Density-matrix conditions for a C₈H₈ hydrocarbon with one square in the Pariser–Parr–Pople model

The molecule is C₈H₈, with the SMILES C=CC(=C)C1=CC=C1. Its eight carbons, numbered in that order, have one π orbital each, and the eight bonds are 1–2–3–4, 5–6–7–8, 3–5 and 5–8. The Hamiltonian is H = −Σ tᵢⱼhᵢⱼ + U Σ nᵢ↑nᵢ↓ + Σ Vᵢⱼ(nᵢ − 1)(nⱼ − 1), where hᵢⱼ = Σσ (c†ᵢσ cⱼσ + h.c.) hops along a bond. The hopping tᵢⱼ is 2.6 eV on 1–2 and 3–4, 2.2 eV on 2–3 and 3–5, and 2.4 eV on the other bonds, with U = 11.13 eV. The geometry is idealized as flat, with bonds of 1.4 Å, regular rings, radial bonds from the rings and 120° angles in the chains; 1–2–3–5 and 2–3–5–6 are trans. The last sum has each pair of atoms once. At r Å apart, Vᵢⱼ is the Mataga–Nishimoto form U/(1 + Ur/14.4) rounded to 0.01 eV, which at the shortest distances gives 5.35 eV at 1.40 Å, 4.40 eV at 1.98 Å and 3.87 eV at 2.425 Å.

We bound E₀, the lowest energy of this finite lattice model with eight π electrons and any spin, by minimizing ⟨H⟩ under conditions that every two-electron density matrix obeys. The dual solutions are verified in interval arithmetic.

Bounds are rounded outwards (lower ones down, upper ones up). Gaps, gains and their percentages come from the printed numbers.

The Hückel levels are ±5.328, ±3.787, ±1.874 and 0 (twice) eV, so eight free electrons leave an open shell, with two in the two orbitals at 0 eV. The best determinant found, which breaks spin symmetry with |n↑ − n↓| up to 0.71, gives E₀ ≤ −12.259 eV and a Lanczos vector of spin 0 over 4900 determinants gives E₀ ≤ −13.800 eV, a correlation energy of 1.541 eV.

Averaged over spin rotations, the one- and two-electron density matrices have 1108 distinct entries, which fix ⟨H⟩ and are tied by ⟨Σnᵢ⟩ = 8 and ⟨c†c(Σnᵢ − 8)⟩ = 0. Condition D asks for ⟨A†A⟩ ≥ 0 for every combination A of products cc, which gives blocks of 36 singlet and 28 triplet pairs. Alone, it lets all 28 electron pairs take the ground state of two electrons with the one-body terms divided by 7, after the products of charges are expanded. That energy is at least −5.9446 eV for a singlet and −5.9430 eV for a triplet, so E₀ ≥ 108.25 + 28×(−5.9446) = −58.1988 eV. This puts 4.38 electrons in one orbital.

Q does the same for c†c†, and G for c†c less a constant, with 64 charge and 64 spin operators. T1 and T2 ask for ⟨A†A + AA†⟩ ≥ 0 with A made of ccc or of c†cc, in which three-electron terms cancel. Here their terms lie on at most two atoms or on one of the 10 connected triples.

conditions | largest block | seconds | E₀ ≥ | gap/correlation energy
DQ | 36 | 0.8 | −26.911 | 851%
DG | 64 | 2.5 | −14.116 | 21%
DQG | 64 | 3.3 | −14.055 | 17%
DQG + T1 | 76 | 3.8 | −13.935 | 8.8%
DQG + T2 terms within a bond | 64 | 3.3 | −14.055 | 17%
DQG + T2 terms on any two atoms | 176 | 5.1 | −13.945 | 9.4%
DQG + T1 + T2 | 236 | 12 | −13.875 | 4.9%

The optima found violate the missing conditions by these lowest eigenvalues, for A with a unit vector of coefficients over distinct products of spin orbitals.

optimum | Q (singlet, triplet) | G (charge, spin) | T1 (spin ½, 3/2) | T2 (spin ½, 3/2)
D | −2.9, −2.9 | −12, −13 | −2.9, −1.0 | −9.0, −9.0
DQ | imposed | −3.0, −2.2 | −0.50, −0.50 | −3.0, −1.4
DG | −0.044, −0.0049 | imposed | −0.032, −0.018 | −0.049, −0.024
DQG | imposed | imposed | −0.012, −0.019 | −0.021, −0.026
DQG + T1 | imposed | imposed | imposed | −0.019, −0.015

A most violated T2 operator at the DQG optimum has 0%, 71% and 29% of its weight on one, two and three atoms. Of the 0.180 eV that T1 and T2 gain together, T1 alone brings 67% and T2 within bonds 0%. Taking one block out of DQG lowers its unrounded bound (in eV) by 9.256 for G's charge block, 0.391 for G's spin block, 0.059 for D's singlets and 0.059 for Q's singlets, and by under 0.001 for D's triplets or Q's triplets. Some of the uncertified optimal moments compare with the trial state's as follows.

moment | DQ | DQG | all five | trial state
⟨n₁↑n₁↓⟩ | 0.000 | 0.126 | 0.129 | 0.129
⟨n₂↑n₂↓⟩ | 0.000 | 0.142 | 0.146 | 0.146
⟨n₃↑n₃↓⟩ | 0.000 | 0.152 | 0.161 | 0.162
⟨n₄↑n₄↓⟩ | 0.000 | 0.113 | 0.117 | 0.122
⟨n₅↑n₅↓⟩ | 0.000 | 0.117 | 0.125 | 0.126
⟨h₁₂⟩ | 0.000 | 1.639 | 1.655 | 1.666
⟨h₂₃⟩ | 0.000 | 0.641 | 0.618 | 0.599
⟨h₃₄⟩ | 0.000 | 1.448 | 1.478 | 1.516
⟨h₃₅⟩ | 0.000 | 0.769 | 0.749 | 0.704
⟨h₅₆⟩ | 0.000 | 0.838 | 0.844 | 0.847
⟨S₁·S₂⟩ | 0.000 | −0.500 | −0.500 | −0.504
⟨S₂·S₃⟩ | 0.000 | −0.101 | −0.081 | −0.073
⟨S₃·S₄⟩ | 0.000 | −0.418 | −0.417 | −0.427
⟨S₃·S₅⟩ | 0.000 | −0.161 | −0.140 | −0.117
natural occupation 3 | 1.000 | 1.821 | 1.821 | 1.831
natural occupation 4 | 1.000 | 1.003 | 1.005 | 1.004
natural occupation 5 | 1.000 | 0.997 | 0.994 | 0.996
natural occupation 6 | 1.000 | 0.179 | 0.180 | 0.169

As the electron number N varies, the first three rungs give these lower bounds.

N | best determinant | trial spin | E₀ ≤ | DQ | DG | DQG | last gap/correlation energy
6 | −11.772 | 0 | −13.047 | −18.403 | −13.817 | −13.564 | 41%
7 | −14.064 | 1/2 | −15.597 | −24.494 | −16.405 | −16.226 | 41%
8 | −12.259 | 0 | −13.800 | −26.911 | −14.116 | −14.055 | 17%
9 | −2.934 | 1/2 | −4.467 | −13.364 | −5.928 | −5.096 | 41%
10 | 10.488 | 0 | 9.213 | 3.857 | 7.329 | 8.696 | 41%